Can H₄³⁺ as a trigonal pyramid hold together at any size?

Nuclei 1–3 (charge 1) are at height z = 0, 0.6a from the z axis, at azimuths 0°, 120° and 240°; nucleus 4 (charge 1) is at (0,0,a). They are held fixed. An electron in ℝ³, at distances r₁, …, r₄ from them, has H = −½Δ − 1/r₁ − 1/r₂ − 1/r₃ − 1/r₄ in atomic units. Does its ground energy E(a), plus the nuclear repulsion, ever fall below hydrogen's −0.5? If the charges are multiplied by t, below which t* does some size fall under the scaled atom's −0.5t²?

Bounds are rounded outwards (lower ones down, upper ones up), with coefficients of −1/a² rounded up and sizes after "up to" rounded down. The gap comes from the printed bounds.

The point group C₃v makes the sites within {1–3} equivalent. The repulsion is u/a with u = 3/1.04 + 3/1.17, which with exact distances is between 5.45 and 5.46. So H₄³⁺ can be bound only where B = a(−0.5 − E) exceeds u.

Large a. For any vector field F, ‖∇ψ + Fψ‖² ≥ 0 shows that E is above the least value of W = potential + ½div F − ½F². Take F radial, of size Z(1 − r²/(0.51a)²), within 0.51a of each nucleus Z, and zero elsewhere. There the other charges Z′, at distances xa, attract by at most Φ/a + Gr/a², with Φ = Σ Z′/x and G = Σ Z′/(x(x − 0.51)). So W ≥ −Z²/2 − Φ/a − Gr/a² + (Z²r²/2 − 2Zr)/(0.51a)². Minimizing over r leaves −Z²/2 − Φ/a − (2 + 0.2601G/Z)²/(0.5202a²). Outside, W is harmonic, and it jumps up on leaving a sphere, so it is no lower. With exact distances and Φ and G rounded up, E is above the least of these:
site 1: Φ = 2/1.04 + 1/1.17 ≈ 2.79 and G = 2/(1.04×0.529) + 1/(1.17×0.656) ≈ 4.95, giving −0.5 − 2.79/a − 20.8/a²;
site 4: Φ = 3/1.17 ≈ 2.58 and G = 3/(1.17×0.656) ≈ 3.93, giving −0.5 − 2.58/a − 17.6/a².

Small a. E rises with a (Lieb–Simon) from the united atom's −8, so B ≤ u up to a = 5.45/7.5 ≥ 0.72. Birman–Schwinger floors carry that on. They keep 6 shells of Sturmians a site, and overstate the attraction by giving all later shells the next one's strength, 1/7:
E(0.72) ≥ −4.19 covers a ≤ 5.45/3.69, so up to 1.4.
E(1.4) ≥ −2.81 covers a ≤ 5.45/2.31, so up to 2.3.
E(2.3) ≥ −1.99 covers a ≤ 5.45/1.49, so up to 3.6.
E(3.6) ≥ −1.44 covers a ≤ 5.45/0.94, so up to 5.7.
E(5.7) ≥ −1.1 covers a ≤ 5.45/0.6, so up to 9.
From 9 on, the large-a formula gives B ≤ 5.2 ≤ 5.45. So no size of this H₄³⁺ is bound. With 1, 2, 3 and 4 shells the steps only get to 1.9, 3.5, 5.2 and 6.8. It takes 5 steps with 6 shells (0.2 s) and 5 steps with 8 shells (0.4 s).

Charges times t, at size a/t, have t² times the energy and t³ times the repulsion, so t* = sup B/u. (Below it the cluster beats one atom and bare nuclei, though it may still break up in other ways.) The floors below use 15 shells, or where starred Neumann bracketing with a sphere around each nucleus. Between rows E rises, and a²E lies above its chord, being a minimum of functions linear in a. That gives a ceiling on B throughout the stretch from the row before. The last column, from Gaussians, is uncertified.
a | E ≥ | B ≤ | B ≤, throughout | B ≈
0.5 | −5.000 | 2.25 | 2.50 | 2.25
1 | −3.471 | 2.98 | 2.98 | 2.97
1.5 | −2.676 | 3.27 | 3.27 | 3.26
2 | −2.190 | 3.38 | 3.38 | 3.38
2.5 | −1.863 | 3.41 | 3.42 | 3.40
3 | −1.627 | 3.39 | 3.41 | 3.38
4 | −1.315 | 3.26 | 3.39 | 3.25
5 | −1.123 | 3.12 | 3.26 | 3.10
6 | −1.001 | 3.01 | 3.12 | 2.97
8 | −0.8667 | 2.94 | 3.05 | 2.84
10 | −0.8001 | 3.01 | 3.03 | 2.80
12 | −0.7614 | 3.14 | 3.15 | 2.79
15 | −0.7293 | 3.44 | 3.45 | 2.78
20 | −0.6883* | 3.77 | 3.83 | 2.78
Beyond 20, the large-a formula gives B ≤ 3.83. At a = 2.5 a Sturmian trial function has E ≤ −1.86, so B reaches 3.4. The ceiling 3.83 comes from 15 ≤ a ≤ 20, where B is really about 2.78, so most of the slack there is in the floors. So 3.4/5.46 ≤ t* ≤ 3.83/5.45, or t* is in [0.622, 0.703], a gap of 13% of the lower end.